Lattice gas on the square-kagome lattice, with V₁, V₂, W₁, W₂, ε_A and ε_B

The infinite square-kagome lattice has sites (−1,−1), (1,−1), (−1,1), (1,1) of type A and (3,0), (0,3) of type B, repeated with periods (6,0) and (0,6), with metric R² = x² + y². Each site has an occupation n = 0 or 1, and H = Σ V nᵢnⱼ + Σ W nᵢnⱼnₖ, counting each pair once, with couplings labelled by symmetry class. A particle also costs ε_A on type A and ε_B on type B. W₁ acts on every image of the triangle (1,−1), (3,0), (1,1) (2/3 per site). W₂ acts on every image of the right triangle (1,−1), (−1,1), (1,1) (2/3 per site).

class | R² | example | pairs per site
1 | 4 | (−1,1) to (1,1), A–A | 2/3
2 | 5 | (1,1) to (3,0), A–B | 4/3

Bound the least energy per site E₀ at each density θ from 0 to 1, for (V₁, V₂, W₁, W₂, ε_A, ε_B) = (10, 5, 1, −2, 0, 10), (12, 6, 1, −2, 0, 7), (8, 6, 3, −3, 6, 0), (2, 2, −1, 1, 1, 0) and (5, 2, 1, 1, 0, 1).

With spatial averages θ = ⟨n⟩, P = ⟨nᵢnⱼ⟩ and T = ⟨nᵢnⱼnₖ⟩, the energy per site is E = (2/3)V₁P₁ + (4/3)V₂P₂ + (2/3)W₁T₁ + (2/3)W₂T₂ + (2/3)ε_A θ_A + (1/3)ε_B θ_B. An inequality that holds in every state of a small cluster can be averaged over all the cluster's symmetry images. That makes it a linear constraint on these moments in any configuration, periodic or not. Below, a, b, c, … are the values on a cluster's sites, in order, and brackets give the classes of their pairs. Coexisting domains of two structures attain the chord between their points (θ, E). Kanamori's method proves a chord to be E₀ by writing E minus the chord as a sum of nonnegative terms. Overall θ = (2θ_A + θ_B)/3.

For (10, 5, 1, −2, 0, 10), E = (10/3)θ_B + (20/3)P₁ + (20/3)P₂ + (2/3)T₁ − (4/3)T₂. A search of periodic cells suggests these structures, with moments (θ_A, θ_B, P₁, P₂, T₁, T₂):
I: the empty lattice; (0, 0, 0, 0, 0, 0); θ = 0, E = 0
II: particles only where x − y ≡ 1, 2 mod 3 (6-site cell); (1/2, 0, 0, 0, 0, 0); θ = 1/3, E = 0
III: particles on type A and vacancies on type B; (1, 0, 1, 0, 0, 1); θ = 2/3, E = 16/3
IV: the full lattice; (1, 1, 1, 1, 1, 1); θ = 1, E = 16

On the right triangle a (1,−1), b (−1,1), c (1,1) [types AAA; ac, bc in class 1; abc in T₂], ⟨ac(1−b) + bc(1−a)⟩ = 2P₁ − 2T₂, so L₁ = P₁ − T₂ ≥ 0.
Chord I–II is exact, as E = (4/3)L₁ + (10/3)θ_B + (16/3)P₁ + (20/3)P₂ + (2/3)T₁ ≥ 0.
On (−1,1), (1,1) [types AA; in class 1], L₂ = ⟨(1−a)(1−b)⟩ = 1 − 2θ_A + P₁ ≥ 0.
On the triangle a (1,−1), b (3,0), c (1,1) [types ABA; ac in class 1; ab, bc in 2], the integer N = a+b+c has ⟨N⟩ = 2θ_A + θ_B and ⟨N²⟩ = 2θ_A + θ_B + 2P₁ + 4P₂, so (N−1)(N−2) ≥ 0 gives L₃ = 1 − 2θ_A − θ_B + P₁ + 2P₂ ≥ 0.
Chord II–III is exact, as E − (16θ − 16/3) = (4/3)L₁ + (10/3)L₂ + 2L₃ + (8/3)P₂ + (2/3)T₁ ≥ 0.
On (3,0), (1,1) [types BA; in class 2], L₄ = ⟨(1−a)(1−b)⟩ = 1 − θ_A − θ_B + P₂ ≥ 0.
On (1,−1), (3,0), (1,1) [types ABA; ac in 1; ab, bc in 2; abc in T₁], ⟨a(1−b)(1−c) + c(1−a)(1−b)⟩ = 2θ_A − 2P₁ − 2P₂ + 2T₁, so L₅ = θ_A − P₁ − P₂ + T₁ ≥ 0.
Chord III–IV is exact, as E − (32θ − 16) = (4/3)L₁ + 6L₂ + (22/3)L₄ + (2/3)L₅ + (8/3)(1 − θ_A) ≥ 0.

So at chemical potential μ the ground state has θ = 1/3 for 0 < μ < 16 and θ = 2/3 for 16 < μ < 32. A linear program at fixed θ also bounds E₀, starting from the range that the one-site moments leave each term alone (Fréchet's inequalities). The table gives its bound at the θ of II and III as larger clusters are admitted, and the worst gap there, relative to the 212/81 by which III beats a random arrangement with the same θ, which has E = 644/81.

θ | 1/3 | 2/3 | gap
each term alone (Fréchet) | −2/3 | 16/3 | 25%
plus L on ≤ 3 sites | 0 | 16/3 | 0

For (12, 6, 1, −2, 0, 7), E = (7/3)θ_B + 8P₁ + 8P₂ + (2/3)T₁ − (4/3)T₂. The candidates are:
I: θ = 0, E = 0
II: θ = 1/3, E = 0
V: vacancies only where x − y ≡ 1, 2 mod 3 (6-site cell); (1/2, 1, 0, 1/2, 0, 0); θ = 2/3, E = 19/3
IV: θ = 1, E = 53/3

Chord I–II is exact, as E = (4/3)L₁ + (7/3)θ_B + (20/3)P₁ + 8P₂ + (2/3)T₁ ≥ 0.
Chord II–V is exact, as E − (19θ − 19/3) = (4/3)L₁ + (7/3)L₂ + 4L₃ + (1/3)P₁ + (2/3)T₁ ≥ 0.
Chord V–IV is exact, as E − (34θ − 49/3) = (4/3)L₁ + (22/3)L₂ + (26/3)L₄ + (2/3)L₅ + (1/3)(1 − θ_B) ≥ 0.
So θ = 1/3 for 0 < μ < 19 and θ = 2/3 for 19 < μ < 34. At θ = 1/3 the linear program's bound, with Fréchet's inequalities always kept, drops from 0 to −2/3 without L₁. No other single L matters there.

For (8, 6, 3, −3, 6, 0), E = 4θ_A + (16/3)P₁ + 8P₂ + 2T₁ − 2T₂. The candidates are:
I: θ = 0, E = 0
VI: vacancies on type A and particles on type B; (0, 1, 0, 0, 0, 0); θ = 1/3, E = 0
V: θ = 2/3, E = 6
IV: θ = 1, E = 52/3

Chord I–VI is exact, as E = 2L₁ + 4θ_A + (10/3)P₁ + 8P₂ + 2T₁ ≥ 0.
Chord VI–V is exact, as E − (18θ − 6) = 2L₁ + 2L₃ + 4L₄ + (4/3)P₁ + 2T₁ ≥ 0.
Chord V–IV is exact, as E − (34θ − 50/3) = 2L₁ + (16/3)L₂ + 10L₄ + 2L₅ + (4/3)(1 − θ_B) ≥ 0.
So θ = 1/3 for 0 < μ < 18 and θ = 2/3 for 18 < μ < 34.

For (2, 2, −1, 1, 1, 0), E = (2/3)θ_A + (4/3)P₁ + (8/3)P₂ − (2/3)T₁ + (2/3)T₂. The candidates are:
I: θ = 0, E = 0
VI: θ = 1/3, E = 0
V: θ = 2/3, E = 5/3
VII: vacancies only where x − y ≡ 2 mod 3 (6-site cell); (3/4, 1, 1/2, 3/4, 1/2, 1/4); θ = 5/6, E = 3
IV: θ = 1, E = 14/3

On (1,−1), (3,0), (1,1) [types ABA; ac in class 1; abc in T₁], L₆ = ⟨ac(1−b)⟩ = P₁ − T₁ ≥ 0.
Chord I–VI is exact, as E = (2/3)L₆ + (2/3)θ_A + (2/3)P₁ + (8/3)P₂ + (2/3)T₂ ≥ 0.
On the sites of L₅, L₇ = ⟨(1−a)(1−b)(1−c)⟩ = 1 − 2θ_A − θ_B + P₁ + 2P₂ − T₁ ≥ 0.
Chord VI–V is exact, as E − (5θ − 5/3) = (2/3)L₃ + (2/3)L₄ + (1/3)L₆ + (1/3)L₇ + (2/3)T₂ ≥ 0.
On the square a (−1,−1), b (1,−1), c (−1,1), d (1,1) [types AAAA], add these lines, whose means follow the arrows:
  −(a + b + c + d) → −4θ_A
  abc + abd + acd + bcd → 4T₂
Over 2⁴ states the least sum is −2, so L₈ = 1 − 2θ_A + 2T₂ ≥ 0.
Chord V–VII is exact, as E − (8θ − 11/3) = (2/3)L₂ + (8/3)L₄ + (2/3)L₆ + (1/3)L₈ ≥ 0.
On the sites of L₁, L₉ = ⟨c(1−a)(1−b)⟩ = θ_A − 2P₁ + T₂ ≥ 0.
Chord VII–IV is exact, as E − (10θ − 16/3) = 2L₂ + (8/3)L₄ + (2/3)L₆ + (2/3)L₉ + (2/3)(1 − θ_B) ≥ 0.
So θ = 1/3 for 0 < μ < 5, θ = 2/3 for 5 < μ < 8 and θ = 5/6 for 8 < μ < 10.

For (5, 2, 1, 1, 0, 1), E = (1/3)θ_B + (10/3)P₁ + (8/3)P₂ + (2/3)T₁ + (2/3)T₂. The candidates are:
I: θ = 0, E = 0
II: θ = 1/3, E = 0
V: θ = 2/3, E = 5/3
VII: θ = 5/6, E = 9/2
IV: θ = 1, E = 23/3

Chord I–II is exact, as E = (1/3)θ_B + (10/3)P₁ + (8/3)P₂ + (2/3)T₁ + (2/3)T₂ ≥ 0.
Chord II–V is exact, as E − (5θ − 5/3) = (1/3)L₂ + (4/3)L₃ + (5/3)P₁ + (2/3)T₁ + (2/3)T₂ ≥ 0.
Chord V–VII is exact, as E − (17θ − 29/3) = 4L₂ + (10/3)L₄ + (2/3)L₅ + (1/3)L₈ + 2(1 − θ_B) ≥ 0.
Chord VII–IV is exact, as E − (19θ − 34/3) = (16/3)L₂ + (10/3)L₄ + (2/3)L₅ + (2/3)L₉ + (8/3)(1 − θ_B) ≥ 0.
So θ = 1/3 for 0 < μ < 5, θ = 2/3 for 5 < μ < 17 and θ = 5/6 for 17 < μ < 19.

The searches whose results were kept took 0.4 s.